Temple's bound for H₅⁴⁺ as an evenly spaced chain

Nuclei 1–5, each of charge 1, are fixed on the z axis at 0, 2, 4, 6 and 8. An electron in ℝ³, at distances r₁, …, r₅ from them, has H = −½Δ − 1/r₁ − … − 1/r₅ in atomic units. We enclose its ground energy E from a trial function's mean ⟨H⟩ and variance σ².

Bounds are rounded outwards (lower ones down, upper ones up), and gaps come from the printed numbers. Each basis's ⟨H⟩ and Eckart's numerator are rounded up, and ρ and Eckart's denominator down.

The point group D∞h makes the sites within {1,5} and {2,4} equivalent. The distances, which the sums use unrounded, are
site | to 1 | to 2 | to 3 | to 4 | to 5 | others' charge/distance, summed | ⟨H⟩ in its 1s orbital
1 | 0 | 2 | 4 | 6 | 8 | 1.04 | −1.51
2 | 2 | 0 | 2 | 4 | 6 | 1.42 | −1.86
3 | 4 | 2 | 0 | 2 | 4 | 1.50 | −1.94

The ground state has no node, so the group leaves it unchanged, and all trial functions below are invariant too. If ρ is at most the next level of that symmetry, then ⟨(H−E)(H−ρ)⟩ ≥ 0, so E ≥ ⟨H⟩ − σ²/(ρ − ⟨H⟩) once ⟨H⟩ < ρ. Birman–Schwinger with N Sturmian shells on each of the 5 sites and a bounded tail certifies these floors under the first three such levels:
N | lowest | second | third | time
2 | −2.89 | −2.76 | −2.61 | 30 ms
4 | −2.21 | −1.89 | −1.59 | 20 ms
6 | −2.11 | −1.70 | −1.30 | 20 ms
8 | −2.09 | −1.65 | −1.20 | 30 ms
12 | −2.08 | −1.62 | −1.14 | 80 ms
20 | −2.071 | −1.613 | −1.122 | 0.4 s
So take ρ = −1.62.

As a first trial function u, add up
e^(−0.6rᵢ²) + e^(−4rᵢ²) for i = 1,5;
6e^(−0.6rᵢ²) + 4e^(−4rᵢ²) for i = 2,4;
e^(−0.12r₃²) + 10e^(−0.6r₃²) + 6e^(−4r₃²).
With T = −½Δ and V = T − H, normalized u has ⟨T⟩ = 0.669, ⟨V⟩ = 2.728, ‖Tu‖² = 1.479, 2⟨Tu,Vu⟩ = 5.610 and ⟨V²⟩ = 8.726. So ⟨H⟩ is in [−2.059, −2.058] and σ² = ‖Hu‖² − ⟨H⟩² ≈ 1.479 − 5.610 + 8.726 − 4.239, from unrounded integrals, is at most 0.356, which gives E ≥ −2.059 − 0.356/0.438 ≥ −2.88.

Now give each site Gaussians with exponents 0.03×2.5ʲ, j = 0–31 for s, 1–10 for p, 1–6 for d and 2–4 for f, and keep their combinations of that symmetry; the interval integrals take 7.4 s. Temple uses the Ritz vector, and Lehmann's bound is Temple's maximized over the basis, which grows in j or in angular momentum, whichever gives the smaller σ². The split is the percentage of σ² within 0.1 of a site, from 0.1 to 1, and beyond 1 (uncertified).
basis | size | ⟨H⟩ | σ² ≤ | split | Temple | Lehmann | its gap/(−E)
s, j≤3 | 12 | −2.014 | 0.437 | 36/55/9 | −3.13 | −2.99 | 47%
s, j≤6 | 21 | −2.066 | 0.255 | 84/15/1 | −2.64 | −2.55 | 23%
s, j≤10 | 33 | −2.067 | 0.0560 | 84/11/5 | −2.20 | −2.19 | 5.9%
s, j≤15 | 48 | −2.0675 | 0.0136 | 38/42/20 | −2.098 | −2.096 | 1.4%
sp, j≤15 | 68 | −2.0689 | 0.00895 | 59/28/13 | −2.089 | −2.087 | 0.87%
sp, j≤20 | 83 | −2.06897 | 0.00434 | 16/57/27 | −2.0787 | −2.0768 | 0.38%
spd, j≤20 | 101 | −2.06952 | 0.000542 | 94/4/2 | −2.0708 | −2.0707 | 0.057%
spd, j≤25 | 116 | −2.069523 | 9.56×10⁻⁵ | 66/24/10 | −2.06974 | −2.06969 | 0.0081%
spd, j≤31 | 134 | −2.0695230 | 4.73×10⁻⁵ | 31/49/20 | −2.069629 | −2.069579 | 0.0027%
spdf, j≤31 | 140 | −2.0695233 | 3.81×10⁻⁵ | 32/45/23 | −2.069609 | −2.069568 | 0.0022%
In the last row Temple's bound is 3.81×10⁻⁵/0.450 ≈ 8.5×10⁻⁵ under ⟨H⟩, and beats the Sturmian floor −2.071.

Raising the top exponent from 2.7×10⁶ to 2.7×10⁸ divides σ² by 5.7 and lifts Temple's bound by 0.0011, while the unrounded ⟨H⟩ moves by less than 10⁻⁹. A missing cusp costs variance in proportion to (charge × ψ)² at the site. The best ψ has |ψ| = 0.077 at {1,5}, |ψ| = 0.32 at {2,4} and |ψ| = 0.50 at {3}, which, counting every site, predicts shares of 2%, 44% and 54% (rounded to total 100%); within 0.1 of the sites, the row spd, j≤20 has 3%, 44% and 53% (rounded to total 100%).

Leaving out some of the 140 functions moves the two unrounded bounds as follows:
left out | ⟨H⟩ rises by | Lehmann falls by
j>10 | 6.2×10⁻⁶ | 0.10
exponents up to 0.075 | 2.1×10⁻⁶ | 5.7×10⁻⁶
p | 0.00023 | 0.0035
d | 0.00046 | 0.0049
f | 3.1×10⁻⁷ | 1.1×10⁻⁵
those on {1,5} | 0.0013 | 0.00094
those on {2,4} | 0.026 | 0.054
those on {3} | 0.024 | 0.015

The second level's floor from N = 2, −2.76, is under E itself and can't serve as ρ. With ρ = −1.89 from N = 4, Temple's last gap would be 0.00021 in place of 8.5×10⁻⁵. Ignoring symmetry, ρ couldn't exceed the first excited level, about −1.853 (uncertified), which would widen the gap at least 2.0-fold. Lehmann's method with two levels under ρ = −1.13 gives E ≥ −2.069545. Its floor for the second level of this symmetry, with the second Ritz value, puts that level in [−1.610406, −1.610378], which is [0.459117, 0.459167] above E. By Eckart's inequality, at most (⟨H⟩ − E)/(ρ − E) ≤ 2.2×10⁻⁵/0.449 ≤ 4.9×10⁻⁵ of the last Ritz vector's squared norm lies outside the true state. Altogether −2.069545 ≤ E ≤ −2.0695233.